Is there a complete gap above band 1 of a centred rectangular lattice with plane group c2mm?

An atom in the infinite continuum has H = −∇² + V with

V = −2.5 cos 2y + 2 cos x cos 3y.

The coordinates are the phases bᵢ·r of the conventional cell's reciprocal basis, so ∇² = ∂x² + 0.5∂y², with energies in units of ħ²b₁²/2m. Reciprocal vectors G = (h, j) have integer entries with h + j even, and |G|² = h² + 0.5j². Bound Δ = min E₂(k) − max E₁(k), over the whole Brillouin zone of the primitive cell.

Bounds are rounded outwards (lower ones down, upper ones up), and squared distances are rounded up. Percentages and bounds on Δ come from the printed numbers, unless marked “before rounding” or “by slope”.

Term by term, V ≥ v = −(2.5×1 + 2×1) = −4.5. Treated as separate oscillators (uncertified), the wells give Δ ≈ 1.9.

well at (in units of π) | per primitive cell | V | curvatures κ | quanta √(2κ) | lowest level
(0, 1) | 1 | −4.50 | 2.00, 14.0 | 2.00, 5.29 | −0.86
(0, 0.23) | 2 | −1.44 | 1.13, 5.69 | 1.50, 3.37 | 1.00

Symmetry and time reversal leave 1/4 of the zone, a quadrilateral with corners Γ = (0, 0), (0, 1), (3/4, 0) and (1/4, 1), where |k|² ≤ 9/16. Plane waves up to a cutoff give upper bounds. On the rest H(k) ≥ d(G) = (|G| − |k|max)² − 4.5. If every d exceeds 0, subtracting Σ V|G⟩⟨G|V/(d) over them (Schur) gives a lower matrix, whose levels below 0 are lower bounds at every k. Where a coarse search puts the edges, the two matrices give:

G² up to | waves | least d | E₁ at (1/2, 1/2) | E₂ at (1/2, 1/2)
4 | 9 | (√5.5 − 0.750)² − 4.5 ≈ −2.0 | ≤ −0.924, no lower bound | ≤ −0.369, no lower bound
9.5 | 23 | (√12 − 0.750)² − 4.5 ≈ 2.9 | [−1.566, −1.361] | [−0.665, −0.546]
22 | 51 | (√24 − 0.750)² − 4.5 ≈ 12.7 | [−1.4191, −1.4169] | [−0.57889, −0.57866]
44 | 99 | (√48 − 0.750)² − 4.5 ≈ 33.7 | [−1.418183, −1.418179] | [−0.578803, −0.578801]

With 99 waves, the symmetry points and corners show that Δ ≤ −0.578 + 1.419 = 0.841:

k | levels for V = 0 | E₁ | E₂
Γ | 0, 3/2 (×4) | [−1.467, −1.466] | [−0.140, −0.139]
(1/2, 1/2) | 3/8 (×2) | [−1.419, −1.418] | [−0.579, −0.578]
(0, 1) | 1/2 (×2) | [−1.448, −1.447] | [−0.175, −0.174]
(3/4, 0) | 9/16 (×3) | [−1.432, −1.431] | [−0.453, −0.452]

In between, use that H(k) − |k|² is affine in k. Cut the domain into six cells and freeze the lowest state of each centre. Its energy is at least E₁ and convex in k, so the corners prove E₁ ≤ −1.307:

corners | top Ritz value there
Γ, (0, 1), (1/8, 1/2) | −1.345, −1.316, −1.447
Γ, (3/8, 0), (1/2, 1/2) | −1.382, −1.408, −1.307
Γ, (1/2, 1/2), (1/8, 1/2) | −1.380, −1.309, −1.433
(1/8, 1/2), (0, 1), (1/4, 1) | −1.393, −1.421, −1.403
(1/8, 1/2), (1/2, 1/2), (1/4, 1) | −1.409, −1.353, −1.372
(3/8, 0), (3/4, 0), (1/2, 1/2) | −1.374, −1.361, −1.360

For E₂, cut the domain afresh, and in each cell add to the lower matrix a large multiple of the projector on the centre's lowest state. That has rank one, so the least eigenvalue μ is still at most E₂. For any point c, μ − |k − c|² is concave in k, so its least value at the corners bounds the whole cell. With rounded entries this gives E₂ ≥ −0.643:

corners | μ there | c | squared distance to c | least difference
Γ, (0, 1), (1/4, 1) | −0.145, −0.180, −0.472 | (0.2, 0.79) | 0.353, 0.063, 0.025 | −0.498
Γ, (1/4, 1/4), (1/8, 1/2) | −0.150, −0.451, −0.297 | (1/4, 1/4) | 0.094, 0, 0.047 | −0.451
Γ, (3/8, 0), (1/2, 1/2) | −0.204, −0.547, −0.635 | (0.48, 0.41) | 0.315, 0.096, 0.005 | −0.643
(1/8, 1/2), (1/2, 1/2), (1/4, 1) | −0.324, −0.626, −0.455 | (0.49, 0.52) | 0.134, 0.001, 0.173 | −0.628
(1/4, 1/4), (1/2, 1/2), (1/8, 1/2) | −0.443, −0.630, −0.320 | (1/2, 1/2) | 0.094, 0, 0.141 | −0.630
(3/8, 0), (3/4, 0), (1/2, 1/2) | −0.578, −0.507, −0.580 | (0.47, 0.24) | 0.038, 0.108, 0.035 | −0.616

Conversely, E₁ ≥ −1.417613 at about (0.539, 0), found by the bisection below, and E₂ ≤ −0.578801 at (1/2, 1/2), so Δ ≤ 0.838812. The slack is the distance to that, as a share of its size. Now bisect the worst cell repeatedly, each half keeping its parent's bound if that is better. Here the corner values and distances aren't rounded. For comparison, the last column uses only that √(E + 4.5) has slope at most 1 in k, with at least as many cells.

cells | max E₁ ≤ | min E₂ ≥ | Δ ≥ | slack | time | Δ ≥, by slope
2 + 2 | −1.155 | −0.764 | 0.391 | 53% | 19 ms | −2.673
6 + 6 | −1.307 | −0.640 | 0.667 | 20% | 76 ms | −1.555
24 + 24 | −1.398 | −0.586 | 0.812 | 3.2% | 0.3 s | −0.318
100 + 100 | −1.4155 | −0.5791 | 0.8364 | 0.29% | 1.3 s | 0.349
400 + 400 | −1.417581 | −0.578803 | 0.838778 | 0.0041% | 5.2 s | 0.611

So 0.838778 ≤ Δ ≤ 0.838812, and the gap is complete. Before rounding, the cutoff's uncertainty in the two levels behind the upper bound makes up 9.8% of this interval. Discarding the cells whose bounds rule them out puts the maximum within 0.30 of (0.539, 0) and the minimum within 0.04 of (1/2, 1/2), up to symmetry, so the gap is indirect. The oscillator estimate is about 2.3 times the gap.

The same proof at other depths gives:

V scaled by | max E₁ | min E₂ | Δ
0.25 | [0.249, 0.251] | [0.276, 0.278] | [0.025, 0.029]
0.5 | [−0.211, −0.209] | [0.055, 0.056] | [0.264, 0.267]
0.75 | [−0.778, −0.775] | [−0.236, −0.235] | [0.539, 0.543]
1 | [−1.417613, −1.417581] | [−0.578803, −0.578801] | [0.838778, 0.838812]